Sturmian bounds for H₉⁸⁺ as a capped square prism

Nuclei 1–4 (charge 1) are at height z = 0.5, 0.7 from the z axis, at azimuths 0°, 90°, 180° and 270°; nuclei 5–8 (charge 1) are at height z = −0.5, 0.7 from the z axis, at azimuths 0°, 90°, 180° and 270°; nucleus 9 (charge 1) is at (0,0,1.7). They are held fixed. An electron in ℝ³, at distances r₁, …, r₉ from them, has H = −½Δ − 1/r₁ − … − 1/r₉ in atomic units. We enclose its ground energy E.

Bounds are rounded outwards (lower ones down, upper ones up), and the ratios Mv/v up for E's lower bound and down for its upper one. Gaps and percentages of −E come from the printed bounds.

The point group C₄v makes the sites within {1–4} and {5–8} equivalent. The table gives the distances Rᵢⱼ, the potential of the other charges Zⱼ, and ⟨H⟩ (rounded up) in each nucleus's own 1s orbital. Distances, overlaps and matrices are shown rounded, but used unrounded.
site | to 1–4 | to 5–8 | to 9 | Σ Zⱼ/Rᵢⱼ | 1s energy
1 | 0.990 (×2), 1.4 | 1, 1.41 (×2), 1.72 | 1.39 | 6.46 | −5.66
5 | 1, 1.41 (×2), 1.72 | 0.990 (×2), 1.4 | 2.31 | 6.17 | −5.47
9 | 1.39 (×4) | 2.31 (×4) | – | 4.61 | −4.62
Site 1 gives E ≤ −5.66, and merging all 9 units of charge gives E ≥ −40.5.

In the inner product of −½Δ + k²/2, k/rᵢ = Σₙ Pᵢₙ/n, where Pᵢₙ projects on the n² Sturmians of shell n about site i (hydrogen orbitals, all with exponent k). So H ≥ −k²/2 exactly when K = Σ ZᵢPᵢₙ/n is at most k (Birman–Schwinger). Past shell N, replacing 1/n by 1/(N+1) raises K and gives a lower bound on E, while replacing it by 0 gives an upper bound. As Σₙ Pᵢₙ = 1, either leaves a finite matrix.

For N = 1, K ≤ 4.5 + ½Σ ZᵢPᵢ₁, and that sum's nonzero eigenvalues are those of Mᵢⱼ = S(Rᵢⱼ)Zⱼ, with the overlap S(R) = (1+kR)e^(−kR). For a positive v, the top one lies between the least and greatest (Mv)ᵢ/vᵢ (Collatz–Wielandt). At k = 5.1, S(0.990) = 0.039, S(1) = 0.037, S(1.39) = 0.0068, S(1.4) = 0.0065, S(1.41) = 0.0063, S(1.72) = 0.0015 and the rest are under 0.0005. Here are M, with its columns summed over equivalent sites, and a v:
M | 1–4 | 5–8 | 9 | v | Mv/v
1 | 1.084 | 0.051 | 0.007 | 1 | 1.143
5 | 0.051 | 1.084 | <0.001 | 1 | 1.136
9 | 0.027 | <0.001 | 1 | 1 | 1.028
So K ≤ 4.5 + 1.143/2 ≤ 5.1, and E ≥ −13.005.
For the upper bound, K ≥ Σ ZᵢPᵢ₁. At k = 2.4, S(0.990) = 0.314, S(1) = 0.308, S(1.39) = 0.154, S(1.4) = 0.151, S(1.41) = 0.149, S(1.72) = 0.083 and S(2.31) = 0.026. Here are M, with its columns summed over equivalent sites, and a v:
M | 1–4 | 5–8 | 9 | v | Mv/v
1 | 1.779 | 0.690 | 0.154 | 1 | 2.468
5 | 0.690 | 1.779 | 0.026 | 1 | 2.468
9 | 0.618 | 0.103 | 1 | 0 | –
So K reaches 2.468 ≥ 2.4, and E ≤ −2.88.

More shells, with k tuned, give these bounds in interval arithmetic. Only functions invariant under C₄v are needed, as the ground state is positive.
N | functions | tail 9/(N+1) | lower | upper | gap/(−E) | time
1 | 3 | 9/2 | −12.9 | −2.9 | 130% | 40 ms
2 | 11 | 3 | −8.42 | −5.18 | 42% | 30 ms
3 | 26 | 9/4 | −7.80 | −6.78 | 13% | 30 ms
4 | 50 | 9/5 | −7.71 | −7.45 | 3.4% | 40 ms
6 | 136 | 9/7 | −7.680 | −7.649 | 0.40% | 70 ms
8 | 286 | 1 | −7.674 | −7.661 | 0.17% | 0.2 s
12 | 852 | 9/13 | −7.6707 | −7.6669 | 0.050% | 1.2 s
16 | 1892 | 9/17 | −7.6700 | −7.6683 | 0.022% | 6.0 s
From N = 8 to 16 the gap falls like N^−2.9. The upper bound passes site 1's −5.66 by N = 3. An uncertified Ritz calculation in 423 Gaussians gives −7.6692.

A cut only misprices the weight beyond it. Here, uncertified, are the N = 16 trial state's weights ⟨Pᵢₙ⟩ in percent, the Gaussians' ⟨1/rᵢ⟩ = −∂E/∂Zᵢ, and the same derivative of the N = 2 lower bound.
site | n=1 | 2 | 3 | 4 | 5 | 6 | n>6 | ⟨1/rᵢ⟩ | at N=2
1 | 14.8 | 35.1 | 35.6 | 12.3 | 1.1 | 0.4 | 0.7 | 1.12 | 1.39
5 | 10.8 | 30.4 | 37.7 | 17.5 | 2.3 | 0.5 | 0.8 | 1.02 | 1.36
9 | 0.9 | 6.3 | 22.0 | 35.6 | 24.9 | 7.4 | 2.9 | 0.630 | 1.01
So ⟨−½Δ⟩ ≈ −7.669 + 4×1.12 + 4×1.02 + 0.630 ≈ 1.5. Cutting only some sites from 12 shells to 2 drops the lower bound from −7.671 to −7.925 for {5–8} (3.3% of −E), −7.880 for {9} (2.7%) and −7.838 for {1–4} (2.2%).

Taking one nucleus away, with the others fixed, releases its repulsion less the rise in E:
removed | N | new E | repulsion lost | net energy released
1 | 8 | [−6.671, −6.658] | [6.4569, 6.4570] | [5.444, 5.460]
5 | 8 | [−6.748, −6.736] | [6.1703, 6.1704] | [5.236, 5.251]
9 | 16 | [−7.0636, −7.0621] | [4.6118, 4.6119] | [4.0039, 4.0072]
Losing nucleus 1 provably releases most among these.